Moment hierarchy for a compass-type model on the hyperkagome lattice, K = (1, 1, 1)

Spins 1/2 with Pauli matrices σ = (X, Y, Z) sit on the infinite hyperkagome lattice (corner-sharing triangles in three dimensions). Its 3D cell has six sites (A1, A2, B1 to B4), and B2(1,0,1) is B2 shifted by (1,0,1) cells. Each cell's twelve bonds form three symmetry classes:
class 1, K₁ = 1: x-bonds A1–B1, A1–B4; z-bonds A2–B2(1,0,1), A2–B3 (making three-site paths)
class 2, K₂ = 1: y-bonds A1–B2, A1–B3, A2–B1(1,0,0), A2–B4(0,−1,0) (making three-site paths)
class 3, K₃ = 1: y-bonds B1–B2(0,0,1), B1–B3, B2–B4, B3–B4(0,−1,0) (making chains)
H = Σ K σᵞᵢσᵞⱼ counts each bond once. Here γ is the bond's own axis. Bound the ground-state energy per site, e.

Bounds and proved ranges are rounded outwards (lower ends down, upper ends up). Gaps and percentages come from the printed numbers.

Let k₁, k₂, k₃ be the means of ⟨σᵞσᵞ⟩ over each class. Then e = (2/3)k₁ + (2/3)k₂ + (2/3)k₃. A symmetry that permutes the bonds' axes permutes X, Y and Z with them, by a rotation that includes time reversal if the permutation is odd. Squares give a first bound. Products are symmetrized, so that anticommuting strings cancel, and a string outside H is bounded by ±1.
Call A1 site 0 and B1, B4, B2, B3 sites 1 to 4, with T₁ = X₀X₁+X₀X₂ and T₂ = Y₀Y₃+Y₀Y₄. For V = 2.2 + 0.5 T₁ + T₂,
  0 ≤ V² = 4.84 + 2.2 T₁ + 4.4 T₂ + 0.25 T₁² + T₁T₂ + T₂².
On average T₁ = 2k₁, T₂ = 2k₂, T₁² ≤ 4, T₁T₂ = 0 and T₂² ≤ 4, so 4.4 k₁ + 8.8 k₂ ≥ −9.84.
Call B1 site 0 and A1, A2(−1,0,0), B3, B2(0,0,1) sites 1 to 4, with T₁ = X₀X₁, T₂ = Y₀Y₂ and T₃ = Y₀Y₃+Y₀Y₄. For V = 2.2 + T₁ + 0.6 T₂ + 0.7 T₃,
  0 ≤ V² = 4.84 + 4.4 T₁ + 2.64 T₂ + 3.08 T₃ + T₁² + 1.2 T₁T₂ + 1.4 T₁T₃ + 0.36 T₂² + 0.84 T₂T₃ + 0.49 T₃².
On average T₁ = k₁, T₂ = k₂, T₃ = 2k₃, T₁² = 1, T₁T₂ = 0, T₁T₃ = 0, T₂² = 1, T₂T₃ ≤ 2 and T₃² ≤ 4, so 4.4 k₁ + 2.64 k₂ + 6.16 k₃ ≥ −9.84.
Multiplying by 0.04329 and 0.1082 and adding gives e ≥ −1.49067 + R, with the remainder R = 0.00012 k₁ + 0.00007 k₂ + 0.00016 k₃ (rounded away from zero). Since k₁ ≥ −1, k₂ ≥ −1 and k₃ ≥ −1, R ≥ −0.00035. So e ≥ −1.4911.

Any state bounds e from above. These repeat a unit along the given cell vectors, perhaps with commuting or disjoint gates on top, so that interval arithmetic can evaluate them on the infinite lattice.
optimized unit | repeated by | e ≤
six unentangled spins | (1,0,0) (0,1,0) (0,0,1) | −1.3333
six spins with 12 commuting gates exp(−iθSᶻSᶻ), one a bond, in local axes | (1,0,0) (0,1,0) (0,0,1) | −1.4004
one 13-site and one 11-site cluster | (2,1,1) (0,1,1) (0,1,−1) | −1.3793
one 13-site and one 11-site cluster joined by four 4-site and one 3-site gate | (2,1,1) (0,1,1) (0,1,−1) | −1.4009

The matrix ⟨P†Q⟩ over any list of operators is positive semidefinite in every state. A ground state averaged over symmetries keeps its energy, so entries can be equated under translations and 4 point operations, and many vanish or coincide by spin symmetries and time reversal. Optimizing over the remaining entries, or moments, is a semidefinite program, whose dual certificate is verified in interval arithmetic. Lists are centred on A1 and B1, with 1 included, and reach is the sum of an operator's sites' distances from the centre, in bonds. For example, with A1, B1, B2, B4 as sites 0 to 3, the matrix's real part includes
P \ Q | X₀ | X₁ | X₃ | iZ₀Y₂
X₀ | 1 | k₁ | k₁ | k₂
X₁ | k₁ | 1 | ⟨X₁X₃⟩ | 0
X₃ | k₁ | ⟨X₁X₃⟩ | 1 | 0
iZ₀Y₂ | k₂ | 0 | 0 | 1

rung | operators added (how many at each centre) | moments | e ≥ | relative gap to −1.4009 | uncertified k₁, k₂, k₃ | seconds
1 | X, Y, Z to reach 1 (15+15); H's own bond strings to reach 1 (4+4) | 14 | −1.4908 | 6.4% | −0.45, −0.89, −0.89 | <0.1
2 | X, Y, Z to reach 3 (87+87); H's own bond strings to reach 5 (34+34) | 428 | −1.4908 | 6.4% | −0.45, −0.89, −0.89 | 0.1
3 | other Pauli strings on bonds to reach 3 (112+112) | 690 | −1.4113 | 0.74% | −0.24, −0.93, −0.95 | 0.3
4 | products of spins two steps apart to reach 2 (108+108) | 1158 | −1.4055 | 0.33% | −0.23, −0.93, −0.95 | 1
5 | three-spin products to reach 2 (162+162) | 1350 | −1.4015 | 0.043% | −0.21, −0.94, −0.96 | 2
6 | H's own bond strings to reach 6 (42+42); other Pauli strings on bonds to reach 6 (336+336); products of spins two steps apart to reach 4 (324+324); three-spin products to reach 5 (702+702) | 6600 | −1.4012 | 0.021% | −0.21, −0.94, −0.96 | 80
Three-spin products live on connected triples.

Starting from rung 5's −1.4015, each group of operators is either dropped or extended by one shell, and the extensions' gains were used to choose rung 6:
operators | e ≥ if dropped | next reach (how many) | moments | e ≥ if extended
X, Y, Z | −1.4016 | 4 (183+183) | 2151 | −1.4015
H's own bond strings | −1.4016 | 6 (42+42) | 1556 | −1.4015
other Pauli strings on bonds | −1.4021 | 4 (144+144) | 1464 | −1.4014
products of spins two steps apart | −1.4016 | 3 (180+180) | 1710 | −1.4014
three-spin products | −1.4055 | 3 (378+378) | 1590 | −1.4013

Rung 6 raises the −1.4911 worked out above to −1.4012, with a separate certificate that isn't printed. So −1.4012 ≤ e ≤ −1.4009. Diagonalizing 12 sites with periods (1,1,0) (1,0,1) (0,1,1) gives an uncertified −1.4011. Minimizing and maximizing a mean under rung 5 and e ≤ −1.4009 bounds it too.
symmetry-averaged mean | rung 6, uncertified | best trial state | proved range
k₁ | −0.207 | −0.206 | −0.229 to −0.190
k₂ | −0.937 | −0.938 | −0.948 to −0.924
k₃ | −0.957 | −0.958 | −0.964 to −0.947

At other values of K₃, rung 5 and a state with commuting gates, its repeating unit and angles chosen afresh for each row, give these bounds, beside the rung's uncertified means:
K₃ | e ≥ | e ≤ | relative gap | k₁ | k₂ | k₃
0.25 | −0.9403 | −0.9303 | 1.1% | −0.37 | −0.83 | −0.83
0.5 | −1.0879 | −1.0843 | 0.33% | −0.28 | −0.89 | −0.92
0.75 | −1.2431 | −1.2413 | 0.15% | −0.24 | −0.92 | −0.94
1.25 | −1.5616 | −1.5608 | 0.051% | −0.19 | −0.95 | −0.96
1.5 | −1.7229 | −1.7224 | 0.029% | −0.17 | −0.96 | −0.97
2 | −2.0481 | −2.0477 | 0.020% | −0.15 | −0.97 | −0.98